A sum of squares for the transverse-field Ising model on a strip of three triangles

Each site has a spin ½ with Pauli matrices X, Y, Z, and a string is a product of these. Enclose the lowest eigenvalue E₀ of
  H = −2Z₁Z₂ − 3Z₁Z₃ − 3Z₂Z₃ − 3Z₂Z₄ − 3Z₃Z₄ − 3Z₃Z₅ − 2Z₄Z₅ − 2X₁ − 2X₂ − 2X₃ − 2X₄ − 2X₅

Bounds are rounded outwards (lower ones down, upper ones up). Unless stated otherwise, percentages come from the rounded numbers as printed.

Giving each term its own lowest eigenvalue, E₀ ≥ −29. The aim is to write the energy as a constant plus squares A†A, whose means cannot be negative. H is unchanged by the site permutation (1 5)(2 4). Average the ground state over the group that this generates, and write ≃ between operators that then have equal means. Then H ≃ −4Z₁Z₂ − 6Z₁Z₃ − 6Z₂Z₃ − 3Z₂Z₄ − 4X₁ − 4X₂ − 2X₃. In A†A, two strings with real coefficients leave a cross term only if they commute, and a relative factor i reverses that. Take
  A₁ = 2X₃ + iY₂Z₃ + 2iY₃Z₄
    A₁†A₁ = 9 + 4Y₂Y₃ − 8Z₃Z₄ ≃ 9 + 4Y₂Y₃ − 8Z₂Z₃
  A₂ = 6 − 3Z₃Z₅ − 2Z₄Z₅ − 2X₅
    A₂² = 53 − 36Z₃Z₅ − 24Z₄Z₅ − 24X₅ + 12Z₃Z₄ ≃ 53 − 36Z₁Z₃ − 24Z₁Z₂ − 24X₁ + 12Z₂Z₃
  A₃ = 6 − 8Z₂Z₃ + 2Z₃Z₄ − 2X₃ + 3iY₂Z₃
    A₃†A₃ = 117 − 96Z₂Z₃ + 24Z₃Z₄ − 24X₃ − 32Z₂Z₄ − 48X₂ − 12Y₂Y₃ ≃ 117 − 72Z₂Z₃ − 24X₃ − 32Z₂Z₄ − 48X₂ − 12Y₂Y₃
Let W = 3A₁†A₁ + 2A₂² + A₃†A₃, and compare it with the energy term by term:
operator | coefficient in W | in 12H
Z₁Z₂ | 2·(−24) = −48 | −48
Z₁Z₃ | 2·(−36) = −72 | −72
Z₂Z₃ | 3·(−8) + 2·12 − 72 = −72 | −72
Z₂Z₄ | −32 | −36
X₁ | 2·(−24) = −48 | −48
X₂ | −48 | −48
X₃ | −24 | −24
Y₂Y₃ | 3·4 − 12 = 0 | 0
1 | 3·9 + 2·53 + 117 = 250 | 0
So 12H ≃ W − 250 − 4Z₂Z₄. As ⟨W⟩ ≥ 0 and no string's mean exceeds 1 in size, E₀ ≥ (−250 − 4)/12 = −127/6 ≥ −21.1667.

For an upper bound, take these blocks side by side (unnormalized, with Z = 1 on ↑):
  |↑⟩ + 5|↓⟩ on site 1, with ⟨X₁⟩ = 5/13, ⟨Z₁⟩ = −12/13
  |↑↓↓⟩ + |↓↑↓⟩ + |↓↓↑⟩ + 7|↓↓↓⟩ on sites 2, 3 and 4, with ⟨X₂⟩ = ⟨X₃⟩ = ⟨X₄⟩ = 7/26, ⟨Z₂⟩ = ⟨Z₃⟩ = ⟨Z₄⟩ = −25/26, ⟨Z₂Z₃⟩ = ⟨Z₂Z₄⟩ = ⟨Z₃Z₄⟩ = 12/13
  |↑⟩ + 5|↓⟩ on site 5, with ⟨X₅⟩ = 5/13, ⟨Z₅⟩ = −12/13
A term's mean is the product of its parts' means in the blocks. This gives ⟨H⟩ = −2·(−12/13)·(−25/26) − 3·(−12/13)·(−25/26) − 3·(12/13) − 3·(12/13) − 3·(12/13) − 3·(−25/26)·(−12/13) − 2·(−25/26)·(−12/13) − 2·(5/13) − 2·(7/26) − 2·(7/26) − 2·(7/26) − 2·(5/13) = −3437/169 ≤ −20.3372.

Hence −21.1667 ≤ E₀ ≤ −20.3372, a gap of 4.1% of the trial energy's depth below the spectrum's mean (at 0). Numerically (uncertified) E₀ ≈ −20.4948, so the lower bound has 81% of the slack. Of the unrounded lower bound's slack in the ground state, in shares rounded to add up, the squares in turn hold 46%, 25%, 26%, and the leftover terms 3%.